A Robin wall in a linear-plus-cubic potential

(a) A particle on x > 0, with ψ′(0) = (1/2)ψ(0), has H = −d²/dx² + V with V = x³/4 + 9x (ħ²/2m = 1). Enclose its lowest energy E₀.
(b) As in (a), with V = 4x³ + 9x.
(c) As in (a), with V = 9x³ + 9x.

Bounds are rounded outwards (lower ones down, upper ones up). Gaps and percentages come from the rounded numbers as printed.

(a) The energy is ∫(ψ′² + Vψ²) + (1/2)ψ(0)². Completing the square with any W gives ∫((ψ′ + Wψ)² + Uψ²), with U = V + W′ − W², plus a boundary term. The boundary term is (W(0) + 1/2)ψ(0)², so W(0) = −1/2 gives E₀ ≥ inf U.

With W = ax − 1/2, inf U is largest near a = 1.81. For W = 3x/2 − 1/2, U = x³/4 + 9x + 3/2 − (9x²/4 − 3x/2 + 1/4), and
  U − 5/4 = x³/4 − 9x²/4 + 21x/2 = (1/4)x(x − 9/2)² + 87x/16 ≥ 0
so E₀ ≥ 5/4 = 1.25.

With W = ax/(x + 2) − 1/2, inf U is largest near a = 9.09. For W = 9x/(x + 2) − 1/2, U = x³/4 + 9x + 18/(x + 2)² − (17x − 2)²/(4(x + 2)²), and
  (x + 2)²(U − 17/4) = x⁵/4 + x⁴ + 10x³ − 81x²/2 + 36x = x(x − 3/2)²(x²/4 + 7x/4 + 3991/272) + (1/68)x(x − 57/4)² ≥ 0
so E₀ ≥ 17/4 = 4.25.

Upper bound. In this form of the energy a trial state needs no condition at 0. Take ψ = (1 + 3x)φ with φ = e^(−5x/2), so that ψ′/φ = 1/2 − 15x/2. Averaging over the normalized φ², ⟨xⁿ⁺¹⟩/⟨xⁿ⟩ = (n + 1)/5, so ⟨x⟩ = 1/5, ⟨x²⟩ = 2/25, ⟨x³⟩ = 6/125, ⟨x⁴⟩ = 24/625 and ⟨x⁵⟩ = 24/625. Then
  norm = ⟨9x² + 6x + 1⟩ = 18/25 + 6/5 + 1 = 73/25
  kinetic = ⟨225x²/4 − 15x/2 + 1/4⟩ = 9/2 − 3/2 + 1/4 = 13/4
  potential = ⟨9x⁵/4 + 3x⁴/2 + 325x³/4 + 54x² + 9x⟩ = 54/625 + 36/625 + 39/10 + 108/25 + 9/5 = 2541/250
Also ψ(0)²/∫φ² = 5, so E₀ ≤ (13/4 + 2541/250 + 5/2)/(73/25) = 109/20 = 5.45.

So 4.25 ≤ E₀ ≤ 5.45, a gap of 22% of the zero-point energy. Numerically (uncertified) E₀ ≈ 5.356. On the same scale the lower bounds 1.25 and 4.25 miss it by 77% and 21%, and the upper by 1.8%.

(b) The boundary term is (W(0) + 1/2)ψ(0)², so W(0) = −1/2 gives E₀ ≥ inf U.

With W = ax − 1/2, inf U is largest near a = 3.78. For W = 7x/2 − 1/2, U = 4x³ + 9x + 7/2 − (49x²/4 − 7x/2 + 1/4), and
  U − 13/4 = 4x³ − 49x²/4 + 25x/2 = 4x(x − 49/32)² + 799x/256 ≥ 0
so E₀ ≥ 13/4 = 3.25.

With W = ax/(x + 2) − 1/2, inf U is largest near a = 10.9. For W = 43x/(4(x + 2)) − 1/2, U = 4x³ + 9x + 43/(2(x + 2)²) − (41x − 4)²/(16(x + 2)²), and
  (x + 2)²(U − 41/8) = 4x⁵ + 16x⁴ + 25x³ − 1187x²/16 + 36x = x²(x − 2/3)²(4x + 64/3) + (155/3)x(x − 5/6)² + 1055x²/432 + 13x/108 ≥ 0
so E₀ ≥ 41/8 > 5.12.

Upper bound. Take ψ = (1 + 4x)φ with φ = e^(−3x), so that ψ′/φ = 1 − 12x. Averaging over the normalized φ², ⟨xⁿ⁺¹⟩/⟨xⁿ⟩ = (n + 1)/6, so ⟨x⟩ = 1/6, ⟨x²⟩ = 1/18, ⟨x³⟩ = 1/36, ⟨x⁴⟩ = 1/54 and ⟨x⁵⟩ = 5/324. Then
  norm = ⟨16x² + 8x + 1⟩ = 8/9 + 4/3 + 1 = 29/9
  kinetic = ⟨144x² − 24x + 1⟩ = 8 − 4 + 1 = 5
  potential = ⟨64x⁵ + 32x⁴ + 148x³ + 72x² + 9x⟩ = 80/81 + 16/27 + 37/9 + 4 + 3/2 = 1813/162
Also ψ(0)²/∫φ² = 6, so E₀ ≤ (5 + 1813/162 + 3)/(29/9) = 3109/522 < 5.96.

So 5.12 ≤ E₀ ≤ 5.96, a gap of 14% of the zero-point energy. Numerically (uncertified) E₀ ≈ 5.802. On the same scale the lower bounds 3.25 and 5.12 miss it by 44% and 12%, and the upper by 2.7%.

(c) The boundary term is (W(0) + 1/2)ψ(0)², so W(0) = −1/2 gives E₀ ≥ inf U.

With W = ax − 1/2, inf U is largest near a = 4.71. For W = 9x/2 − 1/2, U = 9x³ + 9x + 9/2 − (81x²/4 − 9x/2 + 1/4), and
  U − 17/4 = 9x³ − 81x²/4 + 27x/2 = 9x(x − 9/8)² + 135x/64 ≥ 0
so E₀ ≥ 17/4 = 4.25.

With W = ax/(x + 2) − 1/2, inf U is largest near a = 12.0. For W = 119x/(10(x + 2)) − 1/2, U = 9x³ + 9x + 119/(5(x + 2)²) − (57x − 5)²/(25(x + 2)²), and
  (x + 2)²(U − 17/3) = 9x⁵ + 36x⁴ + 45x³ − 7472x²/75 + 542x/15 + 2/15 = (x − 3/5)²(9x³ + 234x²/5 + 2448x/25 + 10/27) + 2224x²/3375 + 7462x/5625 ≥ 0
so E₀ ≥ 17/3 > 5.666.

Upper bound. Take ψ = (1 + 5x)φ with φ = e^(−7x/2), so that ψ′/φ = 3/2 − 35x/2. Averaging over the normalized φ², ⟨xⁿ⁺¹⟩/⟨xⁿ⟩ = (n + 1)/7, so ⟨x⟩ = 1/7, ⟨x²⟩ = 2/49, ⟨x³⟩ = 6/343, ⟨x⁴⟩ = 24/2401 and ⟨x⁵⟩ = 120/16807. Then
  norm = ⟨25x² + 10x + 1⟩ = 50/49 + 10/7 + 1 = 169/49
  kinetic = ⟨1225x²/4 − 105x/2 + 9/4⟩ = 25/2 − 15/2 + 9/4 = 29/4
  potential = ⟨225x⁵ + 90x⁴ + 234x³ + 90x² + 9x⟩ = 27000/16807 + 2160/2401 + 1404/343 + 180/49 + 9/7 = 194265/16807
Also ψ(0)²/∫φ² = 7, so E₀ ≤ (29/4 + 194265/16807 + 7/2)/(169/49) < 6.469.

Take ψ = (1 + 5x + 16x²)φ with φ = e^(−5x), so that ψ′/φ = 7x − 80x². Averaging over the normalized φ², ⟨xⁿ⁺¹⟩/⟨xⁿ⟩ = (n + 1)/10, so ⟨x⟩ = 1/10, ⟨x²⟩ = 1/50, ⟨x³⟩ = 3/500, ⟨x⁴⟩ = 3/1250, ⟨x⁵⟩ = 3/2500, ⟨x⁶⟩ = 9/12500 and ⟨x⁷⟩ = 63/125000. Then
  norm = ⟨256x⁴ + 160x³ + 57x² + 10x + 1⟩ = 384/625 + 24/25 + 57/50 + 1 + 1 = 5893/1250
  kinetic = ⟨6400x⁴ − 1120x³ + 49x²⟩ = 384/25 − 168/25 + 49/50 = 481/50
  potential = ⟨2304x⁷ + 1440x⁶ + 2817x⁵ + 1530x⁴ + 522x³ + 90x² + 9x⟩ = 18144/15625 + 648/625 + 8451/2500 + 459/125 + 783/250 + 9/5 + 9/10 = 942651/62500
Also ψ(0)²/∫φ² = 10, so E₀ ≤ (481/50 + 942651/62500 + 5)/(5893/1250) < 6.301.

So 5.666 ≤ E₀ ≤ 6.301, a gap of 10% of the zero-point energy. Numerically (uncertified) E₀ ≈ 6.2396. On the same scale the lower bounds 4.250 and 5.666 miss it by 32% and 9.2%, and the upper bounds 6.469 and 6.301 by 3.7% and 0.98%.